A ground-state mean from energy bounds: the cluster model in a field on two triangles that share a side

Each site has a spin ½ with Pauli matrices X, Y, Z, and a string is a product of these. Enclose ⟨O⟩ in any ground state, for
  (a) H = −2X₁Z₂Z₃ − 2Z₁X₂Z₃Z₄ − 2Z₁Z₂X₃Z₄ − 2Z₂Z₃X₄ − X₁ − X₂ − X₃ − X₄
    O = X₁ + X₂ + X₃ + X₄
  (b) H = −4X₁Z₂Z₃ − 3Z₁X₂Z₃Z₄ − 3Z₁Z₂X₃Z₄ − 4Z₂Z₃X₄ − Y₁ − Y₂ − Y₃ − Y₄
    O = Z₂Z₃X₄
  (c) H = −4X₁Z₂Z₃ − 2Z₁X₂Z₃Z₄ − 2Z₁Z₂X₃Z₄ − 4Z₂Z₃X₄ − 2X₁ − X₂ − X₃ − 2X₄
    O = Z₁X₂Z₃Z₄

Bounds are rounded outwards (lower ones down, upper ones up). Percentages come from the rounded numbers as printed.

(a) For an upper bound, start from the state with X₁Z₂Z₃ = Z₂Z₃X₄ = Z₁Z₂X₃Z₄ = Z₁X₂Z₃Z₄ = 1. With c = cos θ and s = sin θ, U = exp(iθG/2) has U†PU = cP + i·sPG if P anticommutes with G. Apply U for
  G = Z₁X₂Z₃Y₄, c₁ = 15/17, s₁ = −8/17
Only products of the fixed strings have nonzero means in the starting state, so ⟨X₁Z₂Z₃⟩ = ⟨Z₂Z₃X₄⟩ = 1, ⟨Z₁X₂Z₃Z₄⟩ = ⟨Z₁Z₂X₃Z₄⟩ = c₁ = 15/17, ⟨X₁⟩ = ⟨X₄⟩ = −s₁ = 8/17, ⟨X₂⟩ = ⟨X₃⟩ = 0. This gives ⟨H⟩ = −2 − 2·(15/17) − 2·(15/17) − 2 − 8/17 − 8/17 = −144/17 ≤ −8.4705.

If K = H + λO has ⟨K⟩ ≥ L in every state, then in a ground state λ⟨O⟩ is at least L minus the trial energy.

For λ = 1, K = −2X₁Z₂Z₃ − 2Z₁X₂Z₃Z₄ − 2Z₁Z₂X₃Z₄ − 2Z₂Z₃X₄. On any set of mutually anticommuting strings P, Σ⟨P⟩² ≤ 1, because the operator Σ⟨P⟩P has the mean Σ⟨P⟩² and squares to that same number. These inequalities can be added with weights. The weighted sets
  1 × {X₁Z₂Z₃}
  1 × {Z₂Z₃X₄}
  1 × {Z₁Z₂X₃Z₄}
  1 × {Z₁X₂Z₃Z₄}
add up to ⟨X₁Z₂Z₃⟩² + ⟨Z₁X₂Z₃Z₄⟩² + ⟨Z₁Z₂X₃Z₄⟩² + ⟨Z₂Z₃X₄⟩² ≤ 4. By Cauchy–Schwarz, with each squared coupling divided by its coefficient in that sum,
  ⟨K⟩² ≤ 4·(4 + 4 + 4 + 4) = 64,
so ⟨O⟩ ≥ (−√64 + 8.4705) ≥ 0.470.

For λ = −1, K = −2X₁Z₂Z₃ − 2Z₁X₂Z₃Z₄ − 2Z₁Z₂X₃Z₄ − 2Z₂Z₃X₄ − 2X₁ − 2X₂ − 2X₃ − 2X₄. The weighted sets
  1 × {X₁Z₂Z₃, X₂}
  1 × {Z₂Z₃X₄, X₃}
  1 × {Z₁Z₂X₃Z₄, X₄}
  1 × {Z₁X₂Z₃Z₄, X₁}
add up to ⟨X₁Z₂Z₃⟩² + ⟨Z₁X₂Z₃Z₄⟩² + ⟨Z₁Z₂X₃Z₄⟩² + ⟨Z₂Z₃X₄⟩² + ⟨X₁⟩² + ⟨X₂⟩² + ⟨X₃⟩² + ⟨X₄⟩² ≤ 4. By Cauchy–Schwarz,
  ⟨K⟩² ≤ 4·(4 + 4 + 4 + 4 + 4 + 4 + 4 + 4) = 128,
so ⟨O⟩ ≤ (√128 − 8.4705) ≤ 2.844.

Hence 0.470 ≤ ⟨O⟩ ≤ 2.844, which is 30% of [−4, 4]. Numerically (uncertified) ⟨O⟩ ≈ 0.987.

(b) For an upper bound, take the state with X₁Z₂Z₃ = Z₂Z₃X₄ = Z₁Z₂X₃Z₄ = Z₁X₂Z₃Z₄ = 1. Only products of the fixed strings have nonzero means, so ⟨Y₁⟩ = ⟨Y₂⟩ = ⟨Y₃⟩ = ⟨Y₄⟩ = 0. This gives ⟨H⟩ = −4 − 3 − 3 − 4 = −14.

For λ = 4, K = −4X₁Z₂Z₃ − 3Z₁X₂Z₃Z₄ − 3Z₁Z₂X₃Z₄ − Y₁ − Y₂ − Y₃ − Y₄. The weighted sets
  3 × {X₁Z₂Z₃, Y₁}
  5 × {X₁Z₂Z₃, Y₂}
  2 × {Z₁Z₂X₃Z₄, Y₁}
  4 × {Z₁Z₂X₃Z₄, Y₃}
  1 × {Z₁X₂Z₃Z₄, Y₃}
  5 × {Z₁X₂Z₃Z₄, Y₄}
add up to 8⟨X₁Z₂Z₃⟩² + 6⟨Z₁X₂Z₃Z₄⟩² + 6⟨Z₁Z₂X₃Z₄⟩² + 5⟨Y₁⟩² + 5⟨Y₂⟩² + 5⟨Y₃⟩² + 5⟨Y₄⟩² ≤ 20. By Cauchy–Schwarz,
  ⟨K⟩² ≤ 20·(16/8 + 9/6 + 9/6 + 1/5 + 1/5 + 1/5 + 1/5) = 116,
so ⟨O⟩ ≥ (−√116 + 14)/4 ≥ 0.807.

From above we keep the trivial ⟨O⟩ ≤ 1.

Hence 0.807 ≤ ⟨O⟩ ≤ 1.000, which is 9.7% of [−1, 1]. Numerically ⟨O⟩ ≈ 0.983.

(c) For an upper bound, start from the state with X₁Z₂Z₃ = Z₂Z₃X₄ = Z₁Z₂X₃Z₄ = Z₁X₂Z₃Z₄ = 1. Apply U for
  G = Z₁X₂Z₃Y₄, c₁ = 21/29, s₁ = −20/29
Then ⟨X₁Z₂Z₃⟩ = ⟨Z₂Z₃X₄⟩ = 1, ⟨Z₁X₂Z₃Z₄⟩ = ⟨Z₁Z₂X₃Z₄⟩ = c₁ = 21/29, ⟨X₁⟩ = ⟨X₄⟩ = −s₁ = 20/29, ⟨X₂⟩ = ⟨X₃⟩ = 0. This gives ⟨H⟩ = −4 − 2·(21/29) − 2·(21/29) − 4 − 2·(20/29) − 2·(20/29) = −396/29 ≤ −13.6551.

For λ = 2, K = −4X₁Z₂Z₃ − 2Z₁Z₂X₃Z₄ − 4Z₂Z₃X₄ − 2X₁ − X₂ − X₃ − 2X₄. The weighted sets
  2 × {X₁Z₂Z₃, X₂}
  2 × {Z₂Z₃X₄, X₃}
  1 × {Z₁Z₂X₃Z₄, X₁}
  1 × {Z₁Z₂X₃Z₄, X₄}
add up to 2⟨X₁Z₂Z₃⟩² + 2⟨Z₁Z₂X₃Z₄⟩² + 2⟨Z₂Z₃X₄⟩² + ⟨X₁⟩² + 2⟨X₂⟩² + 2⟨X₃⟩² + ⟨X₄⟩² ≤ 6. By Cauchy–Schwarz,
  ⟨K⟩² ≤ 6·(16/2 + 4/2 + 16/2 + 4 + 1/2 + 1/2 + 4) = 162,
so ⟨O⟩ ≥ (−√162 + 13.6551)/2 ≥ 0.463.

For λ = −4, K = −4X₁Z₂Z₃ − 6Z₁X₂Z₃Z₄ − 2Z₁Z₂X₃Z₄ − 4Z₂Z₃X₄ − 2X₁ − X₂ − X₃ − 2X₄. The weighted sets
  2 × {X₁Z₂Z₃, X₂}
  2 × {Z₂Z₃X₄, X₃}
  1 × {Z₁Z₂X₃Z₄, X₄}
  2 × {Z₁X₂Z₃Z₄, X₁}
  1 × {Z₁X₂Z₃Z₄, X₄}
add up to 2⟨X₁Z₂Z₃⟩² + 3⟨Z₁X₂Z₃Z₄⟩² + ⟨Z₁Z₂X₃Z₄⟩² + 2⟨Z₂Z₃X₄⟩² + 2⟨X₁⟩² + 2⟨X₂⟩² + 2⟨X₃⟩² + 2⟨X₄⟩² ≤ 8. By Cauchy–Schwarz,
  ⟨K⟩² ≤ 8·(16/2 + 36/3 + 4 + 16/2 + 4/2 + 1/2 + 1/2 + 4/2) = 296,
so ⟨O⟩ ≤ (√296 − 13.6551)/4 ≤ 0.888.

Hence 0.463 ≤ ⟨O⟩ ≤ 0.888, which is 21% of [−1, 1]. Numerically ⟨O⟩ ≈ 0.713.